Width of the second band of the optical superlattice 5 cos 4x − 3 cos 6x + 4 cos 8x

An atom on the infinite line has H = −d²/dx² + V with V = 5 cos 4x − 3 cos 6x + 4 cos 8x, of period π, in recoil units. Bound the width of band 2, counting the lowest as 1.

Bounds are rounded outwards (lower ones down, upper ones up). Percentages, and bounds on the width for this V, come from the printed numbers.

V is even, so by Floquet theory gap n lies between the levels aₙ and bₙ that grow out of cos nx and sin nx. Band 2 runs from max(a₁, b₁) to min(a₂, b₂), and bounding all four as below shows that these are a₁ and b₂. Subdividing the period proves V ≥ v = −7.69, against −12 from the amplitudes alone.

a₁ is the lowest level among cos x, cos 3x, cos 5x, …, where
V cos x = 2.5 cos 3x + cos 5x + 0.5 cos 7x + 2 cos 9x
V cos 3x = 2.5 cos x − 1.5 cos 3x + 2 cos 5x + 2.5 cos 7x − 1.5 cos 9x + 2 cos 11x
V cos 5x = cos x + 2 cos 3x + 2.5 cos 9x − 1.5 cos 11x + 2 cos 13x
V cos 7x = 0.5 cos x + 2.5 cos 3x + 2.5 cos 11x − 1.5 cos 13x + 2 cos 15x
Twice the mean of f(H − E)g, for f and g up to cos 7x, is the matrix

  [1 − E, 2.5, 1, 0.5]
  [2.5, 7.5 − E, 2, 2.5]
  [1, 2, 25 − E, 0]
  [0.5, 2.5, 0, 49 − E]

At E = 0.15 its pivots in Gaussian elimination (exact in sign) are 0.850, −0.00294, 325 and 73.6. As one is negative, min–max gives a₁ < 0.15. On the omitted waves H − E ≥ q² + v − E, where q ≥ 9 is the wave number. So the Schur complement is at least the matrix minus Σ uuᵀ/(q² + v − E), with u each wave's column of couplings. For the lower bound take E = 0.06:

omitted | u | denominator
cos 9x | (2, −1.5, 2.5, 0) | 81 − 7.69 − 0.06 = 73.25
cos 11x | (0, 2, −1.5, 2.5) | 121 − 7.69 − 0.06 = 113.25
cos 13x | (0, 0, 2, −1.5) | 169 − 7.69 − 0.06 = 161.25
cos 15x | (0, 0, 0, 2) | 225 − 7.69 − 0.06 = 217.25

The entries that change are
(1, 1): 0.94 − 4/73.25 ≈ 0.885392
(1, 2): 2.5 + 3/73.25 ≈ 2.540956
(1, 3): 1 − 5/73.25 ≈ 0.931741
(2, 2): 7.44 − 2.25/73.25 − 4/113.25 ≈ 7.373963
(2, 3): 2 + 3.75/73.25 + 3/113.25 ≈ 2.077685
(2, 4): 2.5 − 5/113.25 ≈ 2.455850
(3, 3): 24.94 − 6.25/73.25 − 2.25/113.25 − 4/161.25 ≈ 24.810002
(3, 4): 0 + 3.75/113.25 + 3/161.25 ≈ 0.051717
(4, 4): 48.94 − 6.25/113.25 − 2.25/161.25 − 4/217.25 ≈ 48.852447

The pivots become 0.885, 0.0818, 19.5 and 33.3. As none is negative, a₁ ≥ 0.06.

b₂ is the lowest level among sin 2x, sin 4x, sin 6x, …, where
V sin 2x = −2.5 sin 2x + 1.5 sin 4x + 0.5 sin 6x − 1.5 sin 8x + 2 sin 10x
V sin 4x = 1.5 sin 2x − 2 sin 4x + 2.5 sin 8x − 1.5 sin 10x + 2 sin 12x
V sin 6x = 0.5 sin 2x + 2.5 sin 10x − 1.5 sin 12x + 2 sin 14x
V sin 8x = −1.5 sin 2x + 2.5 sin 4x + 2.5 sin 12x − 1.5 sin 14x + 2 sin 16x
Up to sin 8x the matrix is

  [1.5 − E, 1.5, 0.5, −1.5]
  [1.5, 14 − E, 0, 2.5]
  [0.5, 0, 36 − E, 0]
  [−1.5, 2.5, 0, 64 − E]

At E = 1.27 its pivots are 0.230, 2.95, 30.0 and −7.69. As one is negative, b₂ < 1.27. For the lower bound take E = 1.21:

omitted | u | denominator
sin 10x | (2, −1.5, 2.5, 0) | 100 − 7.69 − 1.21 = 91.1
sin 12x | (0, 2, −1.5, 2.5) | 144 − 7.69 − 1.21 = 135.1
sin 14x | (0, 0, 2, −1.5) | 196 − 7.69 − 1.21 = 187.1
sin 16x | (0, 0, 0, 2) | 256 − 7.69 − 1.21 = 247.1

The entries that change are
(1, 1): 0.29 − 4/91.1 ≈ 0.24609
(1, 2): 1.5 + 3/91.1 ≈ 1.53293
(1, 3): 0.5 − 5/91.1 ≈ 0.44512
(2, 2): 12.79 − 2.25/91.1 − 4/135.1 ≈ 12.73569
(2, 3): 0 + 3.75/91.1 + 3/135.1 ≈ 0.06337
(2, 4): 2.5 − 5/135.1 ≈ 2.46299
(3, 3): 34.79 − 6.25/91.1 − 2.25/135.1 − 4/187.1 ≈ 34.68336
(3, 4): 0 + 3.75/135.1 + 3/187.1 ≈ 0.04379
(4, 4): 62.79 − 6.25/135.1 − 2.25/187.1 − 4/247.1 ≈ 62.71552

The pivots become 0.246, 3.19, 31.6 and 4.65. As none is negative, b₂ ≥ 1.21.

So 1.06 ≤ b₂ − a₁ ≤ 1.21. With other numbers of waves in each sector:

waves | a₁ | b₂ | uncertainty/width | time
1 | [−1.5, 1.1] | [1.09, 1.51] | 264% | 5 ms
2 | [0.060, 0.150] | [1.20, 1.33] | 19% | 3 ms
3 | [0.064, 0.146] | [1.20, 1.32] | 18% | 4 ms
4 | [0.064, 0.144] | [1.214, 1.265] | 11% | 2 ms
5 | [0.0720, 0.0755] | [1.21794, 1.21825] | 0.33% | 2 ms
6 | [0.07222, 0.07233] | [1.21795, 1.21808] | 0.021% | 2 ms
7 | [0.072226, 0.072265] | [1.217954, 1.217995] | 0.0070% | 3 ms
8 | [0.072227, 0.072243] | [1.2179553, 1.2179614] | 0.0019% | 3 ms
9 | [0.07222767, 0.07222790] | [1.21795551, 1.21795553] | 2.2×10⁻⁵% | 2 ms

The width therefore lies in [1.14572761, 1.14572786], about 38% of the free value 4 − 1.

A band's Wannier function is centred on x = 0 if its two edges have the same parity, and on π/2 otherwise (Kohn, Zak). Certified with up to 24 waves, and rounded outwards:

band | bottom | top | centre
1 | a₀ ≥ −0.93 | b₁ ≤ −0.29 | π/2
2 | a₁ ≥ 0.07 | b₂ ≤ 1.22 | π/2
3 | a₂ ≥ 5.68 | a₃ ≤ 7.86 | 0
4 | b₃ ≥ 10.29 | b₄ ≤ 14.03 | 0

Changing one amplitude:

amplitude of cos 8x | width of band 2
−4 | [1.03, 1.04]
0 | [1.11, 1.12]
2 | [1.13, 1.14]
4 | [1.14, 1.15]
8 | [1.13, 1.14]
12 | [1.07, 1.08]